Young-diagram inequalities for an SU(3) strip with two sites, one triangle and two pentagons per cell

For each n ∈ ℤ, the sites aₙ and bₙ have three states (colours), P swaps two sites, and

H = Σₙ [P(aₙ, bₙ) + P(aₙ, bₙ₊₁) + 2 P(aₙ, aₙ₊₂) + P(bₙ, aₙ₊₂)].

Bound the ground-state energy per cell, e, in exact rationals.

Bounds are rounded outwards (lower ones down, upper ones up), but values after ≈ are rounded to the nearest. The gap and percentages come from the printed bounds, and the one after “at most” is rounded up.

Averaged over n, let x = ⟨P(aₙ, bₙ)⟩, y = ⟨P(aₙ, bₙ₊₁)⟩, z = ⟨P(aₙ, aₙ₊₂)⟩ and u = ⟨P(bₙ, aₙ₊₂)⟩, so that e = x + y + 2z + u. A block here is two groups of sites, with one coupling inside each and one between them. The sum P(A) of all swaps in a group equals Σ(column − row) over the boxes of its Young diagram, which has at most three rows and is written by row lengths. The swaps across are P(A; B) = P(A ∪ B) − P(A) − P(B), and α⊗β → γ gives the diagrams of A, B and A ∪ B. A block's lowest level is a linear inequality on the means, and a linear program combines these.

Single bonds give x ≥ −1, y ≥ −1, z ≥ −1 and u ≥ −1, so e ≥ −1 − 1 − 2 − 1 = −5. Such blocks of three gain nothing in x, y, z and u alone.

Blocks of four sites:
- P(a₁, a₂, a₄; b₂) is least for [21]⊗[1] → [211], at −2 − 0 = −2, so x + y + u ≥ −2 (the last optimum had −3).
- P(a₁, b₃, a₅; a₃) is least for [21]⊗[1] → [211], at −2 − 0 = −2, so x + 2z ≥ −2 (was −3).
- P(a₁, b₁, b₄; a₃) is least for [21]⊗[1] → [211], at −2 − 0 = −2, so y + z + u ≥ −2 (was −3).
Then e = (1/3)(x + y + u) + (2/3)(x + 2z) + (2/3)(y + z + u) ≥ −2/3 − 4/3 − 4/3 = −10/3 ≈ −3.3333. An optimal point is x = −2/3, y = −2/3, z = −2/3, u = −2/3.

Blocks of five sites:
- P(a₁, b₃, b₄, a₅; a₃) is least for [22]⊗[1] → [221], at −2 − 0 = −2, tied with [31]⊗[1] → [311], so x + y + 2z ≥ −2 (was −8/3).
- P(a₁, b₁, b₃, b₄; a₃) is least for [22]⊗[1] → [221], at −2 − 0 = −2, tied with [31]⊗[1] → [311], so x + y + z + u ≥ −2 (was −8/3).
- P(a₁, b₁, b₃, a₅; a₃) is least for [22]⊗[1] → [221], at −2 − 0 = −2, tied with [31]⊗[1] → [311], so x + 2z + u ≥ −2 (was −8/3).
- P(a₁, b₁, b₄, a₅; a₃) is least for [22]⊗[1] → [221], at −2 − 0 = −2, tied with [31]⊗[1] → [311], so y + 2z + u ≥ −2 (was −8/3).
Then e = (1/4)(x + y + 2z) + (1/2)(x + y + z + u) + (1/4)(x + 2z + u) + (1/4)(y + 2z + u) ≥ −1/2 − 1 − 1/2 − 1/2 = −5/2 = −2.5. An optimal point is x = −1/2, y = −1/2, z = −1/2, u = −1/2.

Blocks of six sites:
- P(a₁, b₁, b₃, b₄, a₅; a₃) is least for [32]⊗[1] → [321], at 0 − 2 = −2, tied with [41]⊗[1] → [411], so x + y + 2z + u ≥ −2 (was −5/2).
Then e = (x + y + 2z + u) ≥ −2. An optimal point is x = −3/5, y = 0, z = −1/5, u = −1.

All two-group blocks of up to six among nine consecutive sites (ordered a₁, b₁, a₂, …), with 16 unknowns, stay at −2.

From above, take products of antisymmetrized blocks. A swap is −1 inside one, and between blocks its mean is the chance of equal colours. Periods of 1, 2, 3 and 4 cells were searched.
- Single sites, repeated every three cells: give colour 1 to a₁, b₃, colour 2 to b₁, a₂ and colour 3 to b₂, a₃. Then x = 0, y = 0, z = 0 and u = 0, so e ≤ 0.
- Pairs, repeated every four cells: antisymmetrize a₁a₃ in colours {1, 2} and a₂a₄ in colours {1, 2}; give colour 3 to b₁, b₂, b₃, b₄. Then x = 0, y = 0, z = (−2×1 + 2×1/2)/4 = −1/4 and u = 0, so e ≤ −1/2 = −0.5.
- Up to three sites, repeated every three cells: antisymmetrize a₁b₁a₃ in a singlet and a₂b₂b₃ in a singlet. Then x = (−2×1 + 1/3)/3 = −5/9, y = (2×1/3 − 1)/3 = −1/9, z = (−1 + 2×1/3)/3 = −1/9 and u = (−1 + 2×1/3)/3 = −1/9, so e ≤ −1.

Numerically, weighted clusters of 9 sites certify e ≥ −2.001 (2 s), and a matrix-product state of bond dimension 32 certifies e ≤ −1.630 (3 s). The gap between the rational bounds −2 and −1 is 1.00, about 30% of the best upper bound's depth below the infinite-temperature energy of 5/3. By the numerical bounds, the rational lower bound's own error is at most 37% of that gap.

The matrix-product state has x = −0.540, y = −0.129, z = −0.335 and u = −0.292 (uncertified).

With coupling J on the x, y and u bonds, e = Jx + Jy + 2z + Ju. The inequalities above give:

J | optimal x, y, z, u | e ≥
0 to 1 | 0, 0, −1, 0 | −2
1 to 8 | −1/2, −1/2, 0, −1 | −2J